One electron on the bare nuclei of C₃N₂O (SMILES N#CC(=O)C#N)

The 6 nuclei of C₃N₂O are fixed by this idealized Z-matrix, in bohr and degrees:
N1
C2 N1 2.2
C3 C2 2.75 N1 180
O4 C3 2.3 C2 121.5
C5 C3 2.75 C2 117.5 O4 180
N6 C5 2.2 C3 180
One nonrelativistic electron in ℝ³ has H = −½Δ − Σ Zᵢ/rᵢ in atomic units. We enclose the deepest levels of this ion, C₃N₂O³⁹⁺.

Bounds are rounded outwards (lower ones down, upper ones up). Percentages come from the printed numbers.

Near a nucleus Z, the other 5 attract by Φ + U₁ + U₂ + …, where the multipole Uₗ has the angular mean square (Mₗrˡ)²/(2l+1), so M₁ is the field. Its 1s level should be near e = −Z²/2 − Φ. Distances are shown rounded, but all sums use them unrounded.
N1: Φ = 6/2.2 + 6/4.95 + 8/6.46 + 6/6.68 + 7/8.46 ≈ 6.904, so e ≈ −31.404. The fields, 1.2 from C2, 0.24 from C3, 0.19 from O4, 0.13 from C5 and 1 more, combine to M₁ = 1.88; M₂ = 0.662 and M₃ = 0.272.
C2: Φ = 7/2.2 + 6/2.75 + 8/4.41 + 6/4.70 + 7/6.68 ≈ 9.501, so e ≈ −27.501. The fields, 1.4 from N1, 0.79 from C3, 0.41 from O4, 0.27 from C5 and 1 more, combine to M₁ = 0.090; M₂ = 1.05 and M₃ = 0.182.
C3: Φ = 2×7/4.95 + 2×6/2.75 + 8/2.3 ≈ 10.670, so e ≈ −28.670. The fields, 1.5 from O4, 0.79 from C2, 0.79 from C5, 0.29 from N1 and 1 more, combine to M₁ = 0.393; M₂ = 0.736 and M₃ = 0.422.
O4: Φ = 7/6.46 + 6/4.41 + 6/2.3 + 6/4.40 + 7/6.44 ≈ 7.503, so e ≈ −39.503. The fields, 1.1 from C3, 0.31 from C5, 0.31 from C2, 0.17 from N6 and 1 more, combine to M₁ = 1.91; M₂ = 0.594 and M₃ = 0.223.
C5: Φ = 7/6.68 + 6/4.70 + 6/2.75 + 8/4.40 + 7/2.2 ≈ 9.505, so e ≈ −27.505. The fields, 1.4 from N6, 0.79 from C3, 0.41 from O4, 0.27 from C2 and 1 more, combine to M₁ = 0.089; M₂ = 1.05 and M₃ = 0.182.
N6: Φ = 7/8.46 + 6/6.68 + 6/4.95 + 8/6.44 + 6/2.2 ≈ 6.906, so e ≈ −31.406. The fields, 1.2 from C5, 0.24 from C3, 0.19 from O4, 0.13 from C2 and 1 more, combine to M₁ = 1.88; M₂ = 0.662 and M₃ = 0.272.

Cutting space into disjoint balls and their exterior, with Neumann conditions, lowers every level. For a nucleus alone in a ball of radius d, the slopes of hydrogen's regular s and p solutions at Zd give floors, in units of Z²: O (d = 1) has its first two levels above −0.501×64 and −0.159×64; N (d = 0.8) has its first two levels above −0.503×49 and −0.181×49; C (d = 0.9) has its first two levels above −0.504×36 and −0.183×36. In C3's ball the others attract by at most Σ Z/(distance − 0.9) ≈ 2×7/4.05 + 2×6/1.85 + 8/1.4, which rounds up to 15.7. The exterior's potential is harmonic, so it is lowest on some ball's surface. For each ball, here are that attraction, the floors under its first two levels, and the floor under the potential on its surface.
ball | others | first | second | surface
N1, N6 | 9.1 | −33.8 | −18.0 | −17.9
C2 | 13.7 | −31.9 | −20.3 | −20.4
C3 | 15.7 | −33.9 | −22.3 | −22.4
O4 | 10.8 | −42.9 | −21.0 | −18.8
C5 | 13.8 | −32.0 | −20.4 | −20.5
So at most 6 levels lie under ρ = −22.4, set by C3's surface, and the ground energy is at least −42.9, against −800 for the united atom.

With that count, Temple's lower bound lies about σ²/(−22.4 − e) under the energy of a trial function with variance σ². A plain 1s has σ² ≈ M₁²/Z² + 9M₂²/2Z⁴ + 45M₃²/Z⁶. The factor 1 + Σ Uₗ(1/(lZ²) + r/((l+1)Z)), over l ≤ L, cancels those multipoles and gains about 9M₁²/4Z⁴ + 15M₂²/2Z⁶ + 525M₃²/8Z⁸.
N1: σ² ≈ 1.88²/49 + 0.662²/534 + 0.272²/2614 ≈ 0.073, and with every remainder bounded it is at most 0.073, costing 0.073/9.00 = 0.0081. Polarizing gains 0.0033 + 2.8×10⁻⁵ + 8.4×10⁻⁷, and leaves σ² ≤ 0.0014, 0.00015, 0.00011 for L = 1, 2, 3.
C2: σ² ≈ 0.090²/36 + 1.05²/288 + 0.182²/1037 ≈ 0.0041, and with every remainder bounded it is at most 0.0043, costing 0.0043/5.10 = 0.00084. Polarizing gains 1.4×10⁻⁵ + 0.00018 + 1.3×10⁻⁶, and leaves σ² ≤ 0.0041, 8.1×10⁻⁵, 4.4×10⁻⁵ for L = 1, 2, 3.
C3: σ² ≈ 0.393²/36 + 0.736²/288 + 0.422²/1037 ≈ 0.0063, and with every remainder bounded it is at most 0.0066, costing 0.0066/6.27 = 0.0011. Polarizing gains 0.00027 + 8.7×10⁻⁵ + 7.0×10⁻⁶, and leaves σ² ≤ 0.0023, 0.00025, 3.0×10⁻⁵ for L = 1, 2, 3.
O4: σ² ≈ 1.91²/64 + 0.594²/910 + 0.223²/5825 ≈ 0.057, and with every remainder bounded it is at most 0.058, costing 0.058/17.1 = 0.0034. Polarizing gains 0.0020 + 1.0×10⁻⁵ + 1.9×10⁻⁷, and leaves σ² ≤ 0.00058, 4.6×10⁻⁵, 3.4×10⁻⁵ for L = 1, 2, 3.
C5: σ² ≈ 0.089²/36 + 1.05²/288 + 0.182²/1037 ≈ 0.0041, and with every remainder bounded it is at most 0.0043, costing 0.0043/5.11 = 0.00084. Polarizing gains 1.4×10⁻⁵ + 0.00018 + 1.3×10⁻⁶, and leaves σ² ≤ 0.0041, 8.1×10⁻⁵, 4.4×10⁻⁵ for L = 1, 2, 3.
N6: σ² ≈ 1.88²/49 + 0.662²/534 + 0.272²/2614 ≈ 0.073, and with every remainder bounded it is at most 0.073, costing 0.073/9.01 = 0.0081. Polarizing gains 0.0033 + 2.8×10⁻⁵ + 8.4×10⁻⁷, and leaves σ² ≤ 0.0014, 0.00015, 0.00011 for L = 1, 2, 3.

Lehmann's method treats the 6 functions together: if (H−λ)(H−ρ) is negative on the span of m of them, m levels lie between λ and ρ. Terms between sites are bounded by Cauchy–Schwarz. This and Ritz's upper bounds take 0.6 s of interval arithmetic. The table has each level's enclosure without polarization, its widths before rounding as L grows, and the best enclosure.
level | near | L=0 | widths at L=1, 2, 3 | best | width/Φ
1 | O4 | [−39.5060, −39.5025] | 3×10⁻⁵, 2×10⁻⁶, 2×10⁻⁶ | [−39.504624, −39.504622] | 3×10⁻⁵%
2 | N6 | [−31.4142, −31.4060] | 0.0001, 2×10⁻⁵, 1×10⁻⁵ | [−31.40944, −31.40942] | 0.0003%
3 | N1 | [−31.4117, −31.4035] | 0.0001, 2×10⁻⁵, 1×10⁻⁵ | [−31.40690, −31.40688] | 0.0003%
4 | C3 | [−28.6713, −28.6701] | 0.0004, 4×10⁻⁵, 7×10⁻⁶ | [−28.670553, −28.670545] | 7×10⁻⁵%
5 | C5 | [−27.50610, −27.50524] | 0.0008, 2×10⁻⁵, 1×10⁻⁵ | [−27.50546, −27.50543] | 0.0003%
6 | C2 | [−27.50168, −27.50083] | 0.0008, 2×10⁻⁵, 1×10⁻⁵ | [−27.50104, −27.50102] | 0.0002%

Only the rounding of the Z-matrix makes Φ differ within {N1, N6} and {C2, C5}, which symmetry would make equivalent. The C levels spread over at least 1.16, from C3 up to C2. To more digits N6's e is in [−31.4060712, −31.4060711], so level 2 lies between 0.00334 and 0.00337 below it. The balls' −42.9 was 8.6% too low.